Ising model on the simple cubic lattice, with J₁, J₂, J₃, J₄, J₅ and h

The infinite simple cubic lattice consists of the integer points (x, y, z), with metric R² = x² + y² + z². Each site has a spin σ = ±1, and H = Σ J σᵢσⱼ − Σ h σᵢ, counting each pair once, with couplings labelled by symmetry class.

class | R² | example | pairs per site
1 | 1 | (0,0,0) to (1,0,0) | 3
2 | 2 | (0,0,0) to (1,1,0) | 6
3 | 3 | (0,0,0) to (1,1,1) | 4
4 | 4 | (0,0,0) to (2,0,0) | 3
5 | 5 | (0,0,0) to (2,1,0) | 12

Bound the ground-state energy per site, E₀, for (J₁, J₂, J₃, J₄, J₅, h) = (4, −1, −1, 1, −1, 2), (12, −1, −2, −3, −2, 5) and (5, 3, 3, 3, 1, 50).

With spatial averages M = ⟨σ⟩ and C = ⟨σᵢσⱼ⟩, the energy per site is E = 3J₁C₁ + 6J₂C₂ + 4J₃C₃ + 3J₄C₄ + 12J₅C₅ − hM. An inequality that holds in every state of a small cluster can be averaged over all the cluster's symmetry images. That makes it a linear constraint on these moments in any configuration, periodic or not. Below, a, b, c, … are the values on a cluster's sites, in order, and brackets give the classes of their pairs. Each step adds a constraint that the last optimum violates, and minimizes E again. The steps were picked from a wider search, with the final certificate known.

For (4, −1, −1, 1, −1, 2), E = −2M + 12C₁ − 6C₂ − 4C₃ + 3C₄ − 12C₅. Term by term, E ≥ −39 at the moments (M, C₁, C₂, C₃, C₄, C₅) = (1, −1, 1, 1, −1, 1).
On the pair a (0,0,0), b (1,0,0) [in class 1], L₁ = ⟨(1−a)(1−b)⟩ = 1 − 2M + C₁ ≥ 0. It was −2 at the last optimum; now linear programming gives E ≥ −37 at (0, −1, 1, 1, −1, 1).
On the triangle a (0,0,0), b (1,0,0), c (2,1,0) [ab in class 1; bc in 2; ac in 5], ⟨(a+b−c)²⟩ = 3 + 2C₁ − 2C₂ − 2C₅ ≥ 1, as the sum is odd, so L₂ = 1 + C₁ − C₂ − C₅ ≥ 0. It was −2; now E ≥ −25 at (0, −1, −1, 1, −1, 1).
On (0,0,0), (1,0,0), (2,0,0) [ab, bc in 1; ac in 4], (a+b+c)² ≥ 1 gives L₃ = 1 + 2C₁ + C₄ ≥ 0. It was −2; now E ≥ −20 at (1/2, 0, 0, 1, −1, 1).
On (0,0,0), (2,0,0) [in class 4], L₄ = ⟨(1−a)(1−b)⟩ = 1 − 2M + C₄ ≥ 0. It was −1; now E ≥ −59/3 at (1/3, −1/3, −1/3, 1, −1/3, 1).
On the square a (0,0,0), b (1,0,0), c (0,1,0), d (1,1,0) [ab, ac, bd, cd in 1; ad, bc in 2], ⟨(a+b+c+d−1)²⟩ = 5 − 8M + 8C₁ + 4C₂ ≥ 1, so L₅ = 1 − 2M + 2C₁ + C₂ ≥ 0. It was −2/3; now E ≥ −97/5 at (1/5, −1/5, −1/5, 1, −3/5, 1).
On a (0,−1,0), b (1,0,0), c (2,0,0), d (0,1,0), e (1,0,1) [bc, be in 1; ab, bd, ce in 2; ae, de in 3; ad in 4; ac, cd in 5], ⟨(b+c+e−a−d)²⟩ = 5 + 4C₁ − 2C₂ − 4C₃ + 2C₄ − 4C₅ ≥ 1, so L₆ = 2 + 2C₁ − C₂ − 2C₃ + C₄ − 2C₅ ≥ 0. It was −14/5; now E ≥ −69/5 at (1/5, −1/5, −1/5, −2/5, −3/5, 1).
On a (0,0,−1), b (0,−1,0), c (1,0,0), d (2,0,0), e (0,1,0), f (0,0,1) [cd in 1; ab, ac, ae, bc, bf, ce, cf, ef in 2; af, be in 4; ad, bd, de, df in 5], ⟨(a+b−c−2d+e+f)²⟩ = 9 + 4C₁ + 4C₄ − 16C₅ ≥ 1, so L₇ = 2 + C₁ + C₄ − 4C₅ ≥ 0. It was −14/5; now E ≥ −35/3 at (1/3, −1/3, 1/3, 0, −1/3, 1/3).
The certificate is E + 35/3 = (1/9)L₁ + (44/9)L₂ + (2/9)L₃ + (8/9)L₅ + 2L₆ + (7/9)L₇, in which no term is negative. From above, a search of periodic cells suggests σ = −1 only where x + y − z ≡ 0 mod 3 (3-site cell). Per cell 6 of 9, 6 of 18, 6 of 12, 6 of 9 and 12 of 36 pairs are antiparallel, which matches the optimum, so E₀ = −35/3.
Relative to the ordering energy (a uniformly random configuration’s energy minus this one’s), 35/3, the gap went 234%, 217%, 114%, 71%, 69%, 66%, 18%, 0, and dropping one constraint reopens it to 63% (L₂), 2.9% (L₃), 11% (L₅), 34% (L₆) or 18% (L₇). Dropping just L₁ costs nothing. As C₅ = 1/3 + (1/9)L₁ − (1/9)L₂ + (2/9)L₃ − (1/9)L₅ − (2/9)L₇, any configuration within ε of E₀ has 1/3 − (2/7)ε ≤ C₅ ≤ 1/3 + ε.

For (12, −1, −2, −3, −2, 5), E = −5M + 36C₁ − 6C₂ − 8C₃ − 9C₄ − 24C₅. With L₁ to L₇, E ≥ −209/4 at (−3/4, −1, −1/2, 1/4, 1, 1/2).
On (0,0,0), (2,0,0), (0,1,0) [ac in 1; ab in 4; bc in 5], (a−b+c)² ≥ 1 gives L₈ = 1 + C₁ − C₄ − C₅ ≥ 0. It was −3/2; now E ≥ −35 at (0, −1, 1, 1, 1, −1).
On (0,0,0), (1,1,0), (0,0,1) [ac in 1; ab in 2; bc in 3], (a−b+c)² ≥ 1 gives L₉ = 1 + C₁ − C₂ − C₃ ≥ 0. It was −2; now E ≥ −31 at (0, −3/5, 1/5, 1/5, 1/5, 1/5).
On a (0,0,−1), b (0,−1,0), c (−1,0,0), d (0,0,0), e (1,1,0), f (1,0,1) [ad, bd, cd in 1; ab, ac, bc, de, df, ef in 2; ae, bf in 3; af, be, ce, cf in 5], ⟨(a+b+c+2d−e−f)²⟩ = 9 + 12C₁ − 4C₃ − 8C₅ ≥ 1, so L₁₀ = 2 + 3C₁ − C₃ − 2C₅ ≥ 0. It was −2/5; now E ≥ −88/3 at (1/3, −1/3, 1/3, 1/3, 1/3, 1/3).
On a (0,−1,0), b (0,0,0), c (1,0,0), d (1,1,0), e (0,0,1), f (1,0,1), add these lines, whose means follow the arrows:
  −(b + c + e + f) → −4M
  ab + be + cd + cf + ef → 5C₁
  −(ac + bd) → −2C₂
  −(af + de) → −2C₃
  −ad → −C₅
Over 2⁶ states the least sum is −4, so L₁₁ = 4 − 4M + 5C₁ − 2C₂ − 2C₃ − C₅ ≥ 0. It was −2/3; now E ≥ −29 at (0, −2/3, 1/3, 0, 1/3, 0).
The certificate is E + 29 = 3L₂ + (3/4)L₃ + (39/4)L₈ + (1/2)L₉ + 5L₁₀ + (5/4)L₁₁. Take σ = −1 only where 2x + 2y + z ≡ 0, 1 mod 4 (4-site cell). Per cell 10 of 12, 8 of 24, 8 of 16, 4 of 12 and 24 of 48 pairs are antiparallel, which matches the optimum, so E₀ = −29.
Relative to the ordering energy, 29, the gap went 80%, 21%, 6.9%, 1.1%, 0, and dropping one constraint reopens it to 8.0% (L₂), 22% (L₈), 3.4% (L₉), 6.9% (L₁₀) or 1.1% (L₁₁). Dropping just L₃ costs nothing. For general couplings the multipliers are (4J₃ + 2J₄ − J₁ − 8J₂ − 12J₅)/2 on L₂, (6J₁ + 8J₃ + 24J₅ − h)/4 on L₃, (6J₁ + 8J₃ − 12J₄ + 24J₅ − h)/4 on L₈, (J₁ − 4J₂ − 4J₃ − 2J₄ + 12J₅ − h)/2 on L₉, (4J₂ + 2J₄ − J₁ − 4J₃ − 12J₅)/2 on L₁₀ and h/4 on L₁₁. Varying h alone, the proof holds for 0 ≤ h ≤ 6.

For (5, 3, 3, 3, 1, 50), E = −50M + 15C₁ + 18C₂ + 12C₃ + 9C₄ + 12C₅. With L₁ to L₁₁, E ≥ −68 at (1, 1, −1, −1, 1, −1).
On (0,0,0), (2,1,0) [in class 5], L₁₂ = ⟨(1−a)(1−b)⟩ = 1 − 2M + C₅ ≥ 0. It was −2; now E ≥ −51 at (0, 0, −1, −1, −1, −1).
On the tetrahedron a (−1,0,0), b (1,0,0), c (0,−1,1), d (0,1,1) [ac, ad, bc, bd in 3; ab, cd in 4], ⟨(a+b+c+d−1)²⟩ = 5 − 8M + 8C₃ + 4C₄ ≥ 1, so L₁₃ = 1 − 2M + 2C₃ + C₄ ≥ 0. It was −2; now E ≥ −39 at (0, 0, −1, 0, −1, −1).
On a (−1,0,0), b (0,0,0), c (1,0,0), d (0,2,0) [ab, bc in 1; ac, bd in 4; ad, cd in 5], ⟨(a+b+c+d−1)²⟩ = 5 − 8M + 4C₁ + 4C₄ + 4C₅ ≥ 1, so L₁₄ = 1 − 2M + C₁ + C₄ + C₅ ≥ 0. It was −1; now E ≥ −110/3 at (1/3, 1/3, −1, 0, −1/3, −1/3).
On a (0,−1,0), b (−1,0,0), c (1,0,0), d (0,1,0), e (0,−1,1), f (−1,0,1), g (1,0,1), k (0,1,1), add:
  −3(a + b + c + d + e + f + g + k) → −24M
  ae + bf + cg + dk → 4C₁
  ab + ac + bd + cd + ef + eg + fk + gk → 8C₂
  af + ag + be + bk + ce + ck + df + dg → 8C₃
  ad + bc + ek + fg → 4C₄
  ak + bg + cf + de → 4C₅
Over 2⁸ states the least sum is −8, so L₁₅ = 2 − 6M + C₁ + 2C₂ + 2C₃ + C₄ + C₅ ≥ 0. It was −7/3; now E ≥ −24 at (0, 0, −1, 1/2, 0, −1).
On a (0,0,−1), b (1,0,−1), c (0,−1,0), d (1,−1,0), e (−1,0,0), f (0,0,0), g (0,1,0), k (1,1,0), l (0,0,1), m (1,0,1), add:
  −3(a + b + c + d + e + f + g + k + l + m) → −30M
  ab + af + cd + cf + ef + fg + fl + gk + lm → 9C₁
  ac + ae + ag + bd + bf + bk + ce + cl + df + dm + eg + el + fk + fm + gl + km → 16C₂
  ad + ak + bc + bg + cm + dl + gm + kl → 8C₃
  al + bm + cg + dk → 4C₄
  am + be + bl + ck + de + dg + ek + em → 8C₅
Over 2¹⁰ states the least sum is −9, so L₁₆ = 9 − 30M + 9C₁ + 16C₂ + 8C₃ + 4C₄ + 8C₅ ≥ 0. It was −11; now E ≥ −53/3 at (1/3, −1/3, 1/3, −1/6, 0, 0).
The certificate is E + 53/3 = (13/6)L₁ + (1/3)L₁₃ + 3L₁₄ + (7/3)L₁₅ + (5/6)L₁₆. Take σ = −1 only where 3x + 5y − z ≡ 0, 2, 4, 8 mod 12 (12-site cell). Per cell 24 of 36, 18 of 72, 32 of 48, 12 of 36 and 96 of 144 pairs are antiparallel, and the moments are (1/3, −1/3, 1/2, −1/3, 1/3, −1/3), so E₀ = −53/3.
Relative to the ordering energy, 53/3, the gap went 285%, 189%, 121%, 108%, 36%, 0, and dropping one constraint reopens it to 1.5% (L₁), 1.2% (L₁₃), 11% (L₁₄), 3.3% (L₁₅) or 36% (L₁₆). The simpler choice of σ = −1 only at (0,0,0), (1,1,0), (0,2,0), with periods (1,0,1), (1,2,−1), (−1,2,1) (8-site cell) has moments (1/4, −1/2, 7/12, −1/2, 1/2, −1/2), so the certificate's nonzero terms are L₁₅ = 1/6 and L₁₆ = 1/3, and it lies (7/3)·(1/6) + (5/6)·(1/3) = 2/3 above the lower bound.

The searches whose results were kept took 2 s.